Counting the bound states of a well between two plateaus

(a) A particle on the line has H = −d²/dx² + V with V = −tanh³x + 8 tanh²x − (1/4) tanh x (ħ²/2m = 1). How many levels E₀ < E₁ < … lie below the continuum? Also enclose the highest of them.
(b) As in (a), with V = −tanh³x + 8 tanh²x − tanh x.
(c) As in (a), with V = −tanh³x + 8 tanh²x − 4 tanh x.

Bounds are rounded outwards (lower ones down, upper ones up). Gaps and percentages come from the rounded numbers as printed.

(a) Put t = tanh x ∈ (−1, 1), so that t′ = 1 − t² and V = −t³ + 8t² − t/4, which tends to 37/4 on the left and 27/4 on the right. The continuum starts at 27/4, which is also the min–max value of any level that doesn't exist.

The Rosen–Morse potential V₀ = 234t²/25 − 26t/25 has levels eₙ = 234/25 − (13/5 − n)² − (169/625)/(13/5 − n)² while 13/5 − n > √13/5, and a continuum from 208/25. Since
  V − V₀ + 157/100 = −t³ − 34t²/25 + 79t/100 + 157/100 = (1 − t)[(t + 59/50)² + 111/625] ≥ 0
min–max gives E₂ ≥ 208/25 − 157/100 = 27/4. So there are at most two levels.

Take φ = e^(x/2) (sech x)^(3/2) and the orthogonal χ = (t − 1/3)φ. Matrix elements are taken as (g, Hh) = ∫(g′h′ + Vgh). Averaging over the normalized φ², (n + 3)⟨tⁿ⁺¹⟩ = n⟨tⁿ⁻¹⟩ + ⟨tⁿ⟩, so ⟨t⟩ = 1/3, ⟨t²⟩ = 1/3, ⟨t³⟩ = 1/5, ⟨t⁴⟩ = 1/5 and ⟨t⁵⟩ = 1/7. Then
  (φ, Hφ) = ⟨−t³ + 41t²/4 − 7t/4 + 1/4⟩ = −1/5 + 41/12 − 7/12 + 1/4 = 173/60
  (φ, Hχ) = ⟨−t⁴ + 145t³/12 − 17t²/3 − 2t/3 + 5/12⟩ = −1/5 + 29/12 − 17/9 − 2/9 + 5/12 = 47/90
  (χ, Hχ) = ⟨−t⁵ + 179t⁴/12 − 385t³/36 − 19t²/9 + 59t/36 + 25/36⟩ = −1/7 + 179/60 − 77/36 − 19/27 + 59/108 + 25/36 = 2341/1890
  ‖χ‖² = ⟨t² − 2t/3 + 1/9⟩ = 1/3 − 2/9 + 1/9 = 2/9
The Ritz values solve (E − 173/60)(E − 2341/420) = 2209/1800, so E₀ ≤ 148/35 − √((113/84)² + 2209/1800) < 2.486 and E₁ ≤ 148/35 + √((113/84)² + 2209/1800) < 5.972. That is below 27/4, so the count is exactly two.

The Rosen–Morse potential V₀ = 204t²/25 − 27t/25 has levels eₙ = 204/25 − (12/5 − n)² − (729/2500)/(12/5 − n)² while 12/5 − n > 3√6/10, and a continuum from 177/25. Since
  V − V₀ + 7/20 = −t³ − 4t²/25 + 83t/100 + 7/20 = (t + 7/12)²(151/150 − t) + (161/21600 − t/240) ≥ 0
min–max gives E₁ ≥ 29651/4900 − 7/20 = 6984/1225.

So 5.701 ≤ E₁ ≤ 5.972, a gap of 34% of its binding energy (0.805). Numerically (uncertified) E₁ ≈ 5.9449. On the same scale the lower bound misses it by 30%, and the upper by 3.4%.

(b) Put t = tanh x ∈ (−1, 1), so that t′ = 1 − t² and V = −t³ + 8t² − t, which tends to 10 on the left and 6 on the right. The continuum starts at 6, which is also the min–max value of any level that doesn't exist.

The Rosen–Morse potential V₀ = 35t²/4 − 5t/4 has levels eₙ = 35/4 − (5/2 − n)² − (25/64)/(5/2 − n)² while 5/2 − n > √10/4, and a continuum from 15/2. Since
  V − V₀ + 3/2 = −t³ − 3t²/4 + t/4 + 3/2 = (1 − t)[(t + 7/8)² + 47/64] ≥ 0
min–max gives E₂ ≥ 15/2 − 3/2 = 6. So there are at most two levels.

Take φ = e^(2x/3) (sech x)^(4/3) and the orthogonal χ = (t − 1/2)φ. Averaging over the normalized φ², (n + 8/3)⟨tⁿ⁺¹⟩ = n⟨tⁿ⁻¹⟩ + (4/3)⟨tⁿ⟩, so ⟨t⟩ = 1/2, ⟨t²⟩ = 5/11, ⟨t³⟩ = 53/154, ⟨t⁴⟩ = 421/1309 and ⟨t⁵⟩ = 709/2618. Then
  (φ, Hφ) = ⟨−t³ + 88t²/9 − 25t/9 + 4/9⟩ = −53/154 + 40/9 − 25/18 + 4/9 = 243/77
  (φ, Hχ) = ⟨−t⁴ + 209t³/18 − 25t²/3 + t/2 + 4/9⟩ = −421/1309 + 1007/252 − 125/33 + 1/4 + 4/9 = 1521/2618
  (χ, Hχ) = ⟨−t⁵ + 130t⁴/9 − 557t³/36 + 5t²/3 + 55t/36 + 4/9⟩ = −709/2618 + 54730/11781 − 29521/5544 + 25/33 + 55/72 + 4/9 = 5319/5236
  ‖χ‖² = ⟨t² − t + 1/4⟩ = 5/11 − 1/2 + 1/4 = 9/44
The Ritz values solve (E − 243/77)(E − 591/119) = 257049/155771, so E₀ ≤ 5316/1309 − √((1185/1309)² + 257049/155771) < 2.4896 and E₁ ≤ 5316/1309 + √((1185/1309)² + 257049/155771) < 5.6327. That is below 6, so the count is exactly two.

The Rosen–Morse potential V₀ = 759t²/100 − 299t/200 has levels eₙ = 759/100 − (23/10 − n)² − (89401/160000)/(23/10 − n)² while 23/10 − n > √299/20, and a continuum from 1219/200. Since
  V − V₀ + 1/10 = −t³ + 41t²/100 + 99t/200 + 1/10 = (1 − t)[(t + 59/200)² + 319/40000] + 1/200 ≥ 0
min–max gives E₁ ≥ 8911/1600 − 1/10 = 8751/1600.

So 5.4693 ≤ E₁ ≤ 5.6327, a gap of 44% of its binding energy (0.370). Numerically (uncertified) E₁ ≈ 5.63007. On the same scale the lower bound misses it by 43%, and the upper by 0.71%.

(c) Put t = tanh x ∈ (−1, 1), so that t′ = 1 − t² and V = −t³ + 8t² − 4t, which tends to 13 on the left and 3 on the right. The continuum starts at 3, which is also the min–max value of any level that doesn't exist.

The Rosen–Morse potential V₀ = 6t² − 2t has levels eₙ = 6 − (2 − n)² − 1/(2 − n)² while 2 − n > 1, and a continuum from 4. Since
  V − V₀ + 1 = −t³ + 2t² − 2t + 1 = (1 − t)[(t − 1/2)² + 3/4] ≥ 0
min–max gives E₁ ≥ 4 − 1 = 3. So there is at most one level.

Take ψ = φ = e^x·(sech x)^(7/3), so that ψ′/φ = 1 − 7t/3. Averaging over the normalized φ², (n + 14/3)⟨tⁿ⁺¹⟩ = n⟨tⁿ⁻¹⟩ + 2⟨tⁿ⟩, so ⟨t⟩ = 3/7, ⟨t²⟩ = 39/119 and ⟨t³⟩ = 27/119. Then
  kinetic = ⟨49t²/9 − 14t/3 + 1⟩ = 91/51 − 2 + 1 = 40/51
  potential = ⟨−t³ + 8t² − 4t⟩ = −27/119 + 312/119 − 12/7 = 81/119
and E₀ ≤ 40/51 + 81/119 = 523/357 < 1.465. That is below 3, so the count is exactly one.

For real W(x), integrating ‖ψ′ + Wψ‖² by parts gives H = A†A + U, with A = d/dx + W and U = V + W′ − W². As A†A ≥ 0, E₀ ≥ inf U, and a number lies under U if the difference can be written with no negative term. With W = bt + a, U = −t³ + (−b² − b + 8)t² − (2ab + 4)t + b − a², and inf U is largest near a = −0.865 and b = 2.14. For W = 21t/10 − 5/6,
  W′ = 21/10 − 21t²/10 and W² = 441t²/100 − 7t/2 + 25/36
  U = −t³ + 149t²/100 − t/2 + 253/180
  U − 27/20 = −t³ + 149t²/100 − t/2 + 1/18 = (t − 1/5)²(689/644 − t) + (81/4025)(t − 43/54)² ≥ 0
so E₀ ≥ 27/20 = 1.35.

So 1.350 ≤ E₀ ≤ 1.465, a gap of 7.5% of its binding energy (1.54). Numerically (uncertified) E₀ ≈ 1.4624. On the same scale the lower bound misses it by 7.3%, and the upper by 0.17%.